Ising model on the three-layer bcc(100) film, with J₁, J₂, J₂′, J₂″ and J₃

The infinite three-layer bcc(100) film consists of the integer points (x, y, z) with x ≡ y ≡ z mod 2 and z = 0, 2 (type A) or 1 (type B), with metric R² = x² + y² + z². Each site has a spin σ = ±1, and H = Σ J σᵢσⱼ, counting each pair once, with couplings labelled by symmetry class.

class | R² | example | pairs per site
1 | 3 | (0,0,0) to (1,1,1), A–B | 8/3
2 | 4 | (0,0,0) to (2,0,0), A–A, Δz = 0 | 4/3
2′ | 4 | (−1,1,1) to (1,1,1), B–B | 2/3
2″ | 4 | (0,0,0) to (0,0,2), A–A, Δz = ±2 | 1/3
3 | 8 | (0,0,0) to (2,0,2), A–A, Δz = ±2 | 4/3

Bound the ground-state energy per site, E₀, for (J₁, J₂, J₂′, J₂″, J₃) = (3, 2, −3, 1, 1), (−3, −2, 1, 3, 2), (−3, 1, −2, 1, 1) and (−3, 2, 3, 3, −2).

With spatial averages C = ⟨σᵢσⱼ⟩, the energy per site is E = (8/3)J₁C₁ + (4/3)J₂C₂ + (2/3)J₂′C₂′ + (1/3)J₂″C₂″ + (4/3)J₃C₃. An inequality that holds in every state of a small cluster can be averaged over all the cluster's symmetry images. That makes it a linear constraint on these moments in any configuration, periodic or not. Below, a, b, c, … are the values on a cluster's sites, in order, and brackets give the classes of their pairs. Each step adds a constraint that the last optimum violates, and minimizes E again. The steps were picked from a wider search, with the final certificate known.

For (3, 2, −3, 1, 1), E = 8C₁ + (8/3)C₂ − 2C₂′ + (1/3)C₂″ + (4/3)C₃. Term by term, E ≥ −43/3 at the moments (C₁, C₂, C₂′, C₂″, C₃) = (−1, −1, 1, −1, −1).
On the triangle a (0,0,0), b (2,0,0), c (1,1,1) [ac, bc in class 1; ab in 2], ⟨(a+b+c)²⟩ = 3 + 4C₁ + 2C₂ ≥ 1, as the sum is odd, so L₁ = 1 + 2C₁ + C₂ ≥ 0. It was −2 at the last optimum; now linear programming gives E ≥ −9 at (−1, 1, 1, −1, −1).
On the triangle a (0,0,0), b (1,1,1), c (2,0,2) [ab, bc in 1; ac in 3], (a+b+c)² ≥ 1 gives L₂ = 1 + 2C₁ + C₃ ≥ 0. It was −2; now E ≥ −19/3 at (−1, 1, 1, −1, 1).
On (0,0,0), (1,1,1), (0,0,2) [ab, bc in 1; ac in 2″], (a+b+c)² ≥ 1 gives L₃ = 1 + 2C₁ + C₂″ ≥ 0. It was −2, but (0, −1, 1, −1, −1) still reaches −19/3.
On (0,0,0), (2,0,0), (0,0,2) [ab in 2; ac in 2″; bc in 3], (a+b+c)² ≥ 1 gives L₄ = 1 + C₂ + C₂″ + C₃ ≥ 0. It was −2; now E ≥ −55/9 at (−1/3, −1/3, 1, −1/3, −1/3).
On a (0,0,0), b (2,0,0), c (1,1,1), d (0,0,2), e (2,0,2) [ac, bc, cd, ce in 1; ab, de in 2; ad, be in 2″; ae, bd in 3], ⟨(a+b+c+d+e)²⟩ = 5 + 8C₁ + 4C₂ + 4C₂″ + 4C₃ ≥ 1, so L₅ = 1 + 2C₁ + C₂ + C₂″ + C₃ ≥ 0. It was −2/3; now E ≥ −6 at (−1/2, 0, 1, 0, 0).
The certificate is E + 6 = (5/2)L₁ + (7/6)L₂ + (1/6)L₃ + (1/6)L₅ + 2(1 − C₂′), in which no term is negative. From above, a search of periodic cells suggests σ = −1 only where 2x + 2y + z ≡ 0, 2, 4 mod 8 (6-site cell). Per cell 12 of 16, 4 of 8, 0 of 4, 1 of 2 and 4 of 8 pairs are antiparallel, which matches the optimum, so E₀ = −6.
Relative to the ordering energy (a uniformly random configuration’s energy minus this one’s), 6, the gap went 139%, 50%, 5.6%, 5.6%, 1.9%, 0, and dropping one constraint reopens it to 83% (L₁), 39% (L₂), 5.6% (L₃) or 1.9% (L₅). For general couplings the multipliers are (4J₁ + 4J₂ − J₂″ − 4J₃)/6 on L₁, (4J₁ − 4J₂ − J₂″ + 4J₃)/6 on L₂, (4J₁ − 4J₂ + J₂″ − 4J₃)/6 on L₃, (4J₂ + J₂″ + 4J₃ − 4J₁)/6 on L₅ and −2J₂′/3 on (1 − C₂′). Varying J₂″ alone, the proof holds for 0 ≤ J₂″ ≤ 8. Below 0 the structure is beaten by σ = +1 on type A and σ = −1 on type B, with moments (−1, 1, 1, 1, 1). Above 8 it is beaten by σ = +1 only where x + y + z ≡ 0 mod 4 (6-site cell), with moments (0, −1, 1, −1, 1).

For (−3, −2, 1, 3, 2), E = −8C₁ − (8/3)C₂ + (2/3)C₂′ + C₂″ + (8/3)C₃. With L₁ to L₅, E ≥ −15 at (1, 1, −1, −1, −1).
On the sites of L₂, (a−b+c)² ≥ 1 gives L₆ = 1 − 2C₁ + C₃ ≥ 0. It was −2; now E ≥ −29/3 at (1, 1, −1, −1, 1).
On the sites of L₄, (a−b+c)² ≥ 1 gives L₇ = 1 − C₂ + C₂″ − C₃ ≥ 0. It was −2; now E ≥ −23/3 at (1, 1, −1, 1, 1).
On (0,0,0), (−1,1,1), (1,1,1) [ab, ac in 1; bc in 2′], (b+c−a)² ≥ 1 gives L₈ = 1 − 2C₁ + C₂′ ≥ 0. It was −2; now E ≥ −7 at (0, 1, −1, −1, −1).
The certificate is E + 7 = (11/3)L₆ + L₇ + (1/3)L₈ + (5/3)(1 − C₂) + (1/3)(1 + C₂′). Take σ = −1 only where 2x + 2y + z ≡ 1, 2, 6 mod 8 (6-site cell). Per cell 8 of 16, 0 of 8, 4 of 4, 2 of 2 and 8 of 8 pairs are antiparallel, which matches the optimum, so E₀ = −7.
Relative to the ordering energy, 7, the gap went 114%, 38%, 9.5%, 0, and dropping one constraint reopens it to 95% (L₆), 19% (L₇) or 9.5% (L₈). As C₂″ = −1 + L₆ + L₇ − L₈ − (1 − C₂) + (1 + C₂′), and C₂″ ≥ −1 always, any configuration within ε of E₀ has −1 ≤ C₂″ ≤ −1 + 3ε.

For (−3, 1, −2, 1, 1), E = −8C₁ + (4/3)C₂ − (4/3)C₂′ + (1/3)C₂″ + (4/3)C₃. With L₁ to L₈, E ≥ −29/3 at (1, −1, 1, −1, 1).
On the sites of L₁, (a+b−c)² ≥ 1 gives L₉ = 1 − 2C₁ + C₂ ≥ 0. It was −2; now E ≥ −19/3 at (1, 1, 1, 1, 1).
The certificate is E + 19/3 = (5/3)L₆ + (1/3)L₇ + (5/3)L₉ + (4/3)(1 − C₁) + (4/3)(1 − C₂′). Take σ = +1 everywhere. Per cell 0 of 8, 0 of 4, 0 of 2, 0 of 1 and 0 of 4 pairs are antiparallel, which matches the optimum, so E₀ = −19/3.
Relative to the ordering energy, 19/3, the gap went 53%, 0, and dropping one constraint reopens it to 53% (L₆), 11% (L₇) or 53% (L₉). For general couplings the multipliers are (J₂″ + 4J₃)/3 on L₆, J₂″/3 on L₇, (4J₂ + J₂″)/3 on L₉, (−8J₁ − 8J₂ − 4J₂″ − 8J₃)/3 on (1 − C₁) and −2J₂′/3 on (1 − C₂′). Varying J₃ alone, the proof holds for −1/4 ≤ J₃ ≤ 3/2.

For (−3, 2, 3, 3, −2), E = −8C₁ + (8/3)C₂ + 2C₂′ + C₂″ − (8/3)C₃. With L₁ to L₉, E ≥ −25/3 at (0, −1, −1, −1, 1).
The certificate is E + 25/3 = 2L₈ + 2L₉ + (2/3)(1 + C₂) + (1 + C₂″) + (8/3)(1 − C₃). Take σ = −1 only where x + y + z ≡ 0, 3 mod 4 (6-site cell). Per cell 8 of 16, 8 of 8, 4 of 4, 2 of 2 and 0 of 8 pairs are antiparallel, which matches the optimum, so E₀ = −25/3.
Relative to the ordering energy, 25/3, dropping one constraint reopens the gap to 8.0% (L₈) or 48% (L₉). The simpler choice of σ = +1 everywhere has moments (1, 1, 1, 1, 1), so the certificate's nonzero terms are 1 + C₂ = 2 and 1 + C₂″ = 2, and it lies (2/3)·2 + 2 = 10/3 above the lower bound.

The searches whose results were kept took under 0.01 s, with candidate clusters and inequalities already listed.